Weighted clusters for the spin-1/2 ring-exchange model on the rhombohedral lattice, J = (0.3, 1), K = 1

Spins 1/2 sit on the infinite rhombohedral lattice (triangular layers in ABC stacking). Its 3D cell has one site (A), and A(1,−1,0) is A shifted by (1,−1,0) cells. Each cell's six bonds form two symmetry classes:
class 1, J₁ = 0.3: A–A(1,−1,0), A–A(1,0,1), A–A(0,1,1) (in a layer, making sheets)
class 2, J₂ = 1: A–A(1,0,0), A–A(0,1,0), A–A(0,0,1) (between layers, making a connected net)
H = Σ J Sᵢ·Sⱼ + K Σ R counts each bond once, with K = 1 and ħ = 1. Each cell has a term R on the rings A–A(0,0,1)–A(1,−1,1)–A(1,−1,0), A–A(0,1,0)–A(1,1,1)–A(1,0,1) and A–A(0,1,1)–A(1,1,1)–A(1,0,0). It is the cyclic permutation of the four spins plus its inverse. Bound the ground-state energy per site, e.

Bounds are rounded outwards (lower ones down, upper ones up), and a tiny safety margin can shift even round values. Unless stated otherwise, gaps and percentages come from the printed numbers.

Let c₁, c₂ be the means of ⟨S·S⟩ over each class and r that of ⟨R⟩ over the rings. Then e = 0.9 c₁ + 3c₂ + 3r. One bond has S·S = −3/4, 1/4 at total spin 0, 1, with levels −0.225, 0.075 in class 1; −0.75, 0.25 in class 2. R lies between −2 and 2. Term by term, e ≥ −3 × 0.225 − 3 × 0.75 − 3 × 2 = −8.9250.

Any state bounds e from above. These repeat a unit along the given cell vectors, perhaps with commuting or disjoint gates on top, so that interval arithmetic can evaluate them on the infinite lattice.
optimized unit | repeated by | e ≤
four unentangled spins | (1,0,1) (1,0,−1) (1,−2,−1) | −1.2056
one 4-site cluster | (1,0,1) (1,0,−1) (1,−2,−1) | −1.2799
one 4-site cluster joined by one 4-site gate | (1,0,1) (1,0,−1) (1,−2,−1) | −1.3679

For Anderson's cluster bound, spread one cell's total couplings, 0.9 for c₁, 3 for c₂ and 3 for r, over the matching terms in a cluster, to make an operator W. Averaged over its symmetry copies, ⟨W⟩ = e in the ground state, so e ≥ λ for its lowest eigenvalue λ. The weights can be tuned, and other terms added with weights that cancel over equivalent places, since neither changes that average. These are six of 50 clusters tried with tuned weights, each the best trade-off of bound and simplicity in its size range, except III, picked as a weaker contrast:
I, a class-2 bond with four of its 18 neighbours: A, A(1,0,0), A(0,1,1), A(0,−1,−1), A(1,1,1), A(1,−1,−1)
II, A with seven of its twelve neighbours: A, A(−1,1,0), A(−1,0,−1), A(0,1,1), A(−1,0,0), A(0,1,0), A(0,0,1), A(0,0,−1)
III, a tetrahedron with three of its 24 neighbours and one further site: A, A(1,0,0), A(0,1,0), A(0,0,−1), A(1,1,0), A(1,0,−1), A(0,1,−1), A(1,1,−1)
IV, a triangle with eight of its 22 neighbours: A, A(1,0,0), A(0,0,−1), A(0,1,0), A(1,−1,−1), A(1,−1,0), A(0,−1,−1), A(1,0,1), A(−1,0,−1), A(−1,1,0), A(0,1,1)
V, A with its twelve neighbours: A, A(1,−1,0), A(−1,1,0), A(1,0,1), A(−1,0,−1), A(0,1,1), A(0,−1,−1), A(1,0,0), A(−1,0,0), A(0,1,0), A(0,−1,0), A(0,0,1), A(0,0,−1)
VI, a class-2 bond with twelve of its 18 neighbours and two further sites: A, A(1,0,0), A(0,1,0), A(0,0,−1), A(1,−1,0), A(1,0,1), A(−1,1,−1), A(2,−1,1), A(0,1,1), A(0,−1,−1), A(1,1,1), A(1,−1,−1), A(−1,1,0), A(−1,0,−1), A(2,−1,0), A(2,0,1)

The table has certified lower bounds on e, with the number of free weights in brackets. The gap is from a row's best bound to the best trial state's energy, relative to 2.1179, that state's depth below the infinite-temperature energy 0.75.
cluster | sites | bonds by class | equal weights | tuned weights | added pair terms | added four-site terms | gap | seconds
I | 6 | 4+3 | −6.5994 | −6.5980 (1) | none free | none free | 247% | <0.1
II | 8 | 7+10 | −5.8574 | −5.0003 (7) | −4.9877 (9) | −4.6717 (37) | 156% | 0.2
III | 8 | 6+12 | −6.6111 | −6.1945 (1) | none free | none free | 228% | 0.1
IV | 11 | 17+11 | −5.3951 | −4.2690 (16) | −4.2270 (26) | not run | 135% | 0.6
V | 13 | 18+18 | −4.1681 | −3.7124 (3) | none free | −3.6603 (18) | 108% | 1
VI | 16 | 28+19 | −4.4085 | −3.6215 (15) | −3.5898 (29) | not run | 105% | 21
On VI, tuned weights close 26% of the gap from −4.4085 and added pair terms 1.0%.

Number the sites of VI from 1 to 16. Each row's terms share its weight evenly.
for | terms | equal weight | mean in a ground state of that W | tuned weight
c₁ | 1–5, 1–6, 2–3, 2–4 | 9/70 | −0.057 | 1.2
c₁ | 1–9, 1–10, 2–11, 2–12 | 9/70 | 0.004 | 0.07
c₁ | 1–13, 1–14, 2–15, 2–16 | 9/70 | −0.190 | 0.67
c₁ | 3–4, 5–6 | 9/140 | −0.154 | 0.47
c₁ | 3–7, 4–7, 5–8, 6–8 | 9/70 | −0.281 | −0.79
c₁ | 3–11, 4–12, 5–10, 6–9 | 9/70 | −0.020 | −0.84
c₁ | 9–13, 10–14, 11–16, 12–15 | 9/70 | −0.026 | 0.24
c₁ | 13–14, 15–16 | 9/140 | −0.337 | −0.12
c₂ | 1–2 | 3/19 | 0.054 | 0.92
c₂ | 1–3, 1–4, 2–5, 2–6 | 12/19 | −0.255 | 2.44
c₂ | 3–9, 4–10, 5–12, 6–11 | 12/19 | −0.007 | 0.12
c₂ | 3–13, 4–14, 5–15, 6–16 | 12/19 | −0.237 | 0.77
c₂ | 7–13, 7–14, 8–15, 8–16 | 12/19 | −0.206 | −0.63
c₂ | 9–11, 10–12 | 6/19 | −0.705 | −0.62
r | 1–9–11–2, 10–1–2–12 | 0.5 | −0.929 | 0.69
r | 1–3–11–6, 3–9–6–2, 4–1–5–12, 10–4–2–5 | 1 | −0.481 | 1.18
r | 2–6–8–15, 5–2–16–8, 7–13–1–4, 14–7–3–1 | 1 | −1.778 | 0.87
r | 5–6–16–15, 14–13–3–4 | 0.5 | −1.841 | 0.26
Equal weights let r be −1.841 on 5–6–16–15 but −0.481 on the equivalent 1–3–11–6. Tuning gives these two terms the weights 0.13 and 0.30, and both means become −1.021 in a mixture of the tuned W's lowest states. For total Sᶻ = 0, 1, 2, 3, 4, W's lowest levels are −3.6223, −3.6223, −3.6042, −3.5259, −3.2279, and no other sector goes below the least of them. With these rounded weights, interval Cholesky factorization proves W ≥ −3.6223, so e ≥ −3.6223. The table's −3.6215 comes from a separate certificate, with the weights tuned to seven decimals.

That optimum still tells apart operators that the lattice makes equivalent. Added terms equalize the sets (a), (b) and (c) in turn, each the best of up to four tried, using ten of the 14 further free weights.
set | added terms | mean just before its turn | weight
(a) | S·S on 1–7, 2–8 | −0.017 | 0.4
(a) | S·S on 1–11, 1–12, 2–9, 2–10 | −0.029 | 0.39
(a) | S·S on 3–6, 4–5 | −0.064 | −0.24
(a) | S·S on 3–14, 4–13, 5–16, 6–15 | −0.066 | −0.55
(b) | S·S on 1–15, 1–16, 2–13, 2–14 | 0.054 | 0.55
(b) | S·S on 3–5, 4–6 | 0.035 | −0.06
(b) | S·S on 3–10, 4–9, 5–11, 6–12 | 0.053 | −0.09
(b) | S·S on 7–9, 7–10, 8–11, 8–12 | 0.002 | −0.36
(b) | S·S on 9–16, 10–15, 11–13, 12–14 | 0.024 | −0.04
(c) | S·S on 1–8, 2–7 | 0.053 | 0.14
(c) | S·S on 3–12, 4–11, 5–9, 6–10 | 0.036 | −0.13
(c) | S·S on 3–16, 4–15, 5–14, 6–13 | 0.049 | 0.12
(c) | S·S on 9–14, 10–13, 11–15, 12–16 | 0.026 | −0.13
The 18 earlier weights are now 1.59, 0.28, 0.75, 0.06, −0.91, −0.9, 0.36, −0.33, 1.35, 2.48, −0.07, 0.34, −0.59, −0.51, 0.68, 1.15, 0.85, 0.32. With this rounding, W ≥ −3.5924, so e ≥ −3.5924, a gain of 0.0299. With unrounded weights, the three steps bring 54%, 38% and 9% of the gain (101% in all, owing to rounding). The table's −3.5898 comes from a separate certificate, with all 29 free weights tuned to seven decimals.

The best lower bound is the table's entry for VI with added pair terms, whose certificate isn't printed. So −3.5898 ≤ e ≤ −1.3679, which is 0.1623 to 2.3842 below the unentangled state's −1.2056. Diagonalizing 15 sites with periods (2,−1,2) (1,2,1) (1,−1,−2) gives an uncertified −2.4234.
uncertified mean | optimum of cluster VI | best trial state | difference × coefficient in e
c₁ | −0.0731 | 0.0975 | 0.1535
c₂ | −0.1655 | −0.1267 | 0.1164
r | −1.0092 | −0.3585 | 1.9521
The last column adds up to 2.2220, which differs from cluster VI's gap of 2.2219 owing to rounding.

Retuning cluster V, without added terms, at other values of K gives these bounds, beside its uncertified means:
K | e ≥ | c₁ | c₂ | r
0.25 | −1.3512 | −0.05 | −0.19 | −1.00
0.5 | −2.1120 | −0.06 | −0.17 | −1.03
0.75 | −2.8996 | −0.05 | −0.15 | −1.07
1.25 | −4.5407 | −0.04 | −0.11 | −1.11
1.5 | −5.3822 | 0.02 | −0.07 | −1.15
2 | −7.1123 | 0.01 | −0.06 | −1.16
Used as a trial state at another K, the original ground state has energy e + (3r)(K − 1), which can't be below that row's bound. Since e ≤ −1.3679, K = 2 gives r ≥ (−7.1123 + 1.3679)/3 ≥ −1.915 and K = 0.25 gives r ≤ (−1.3512 + 1.3679)/(−2.25) ≤ −0.007.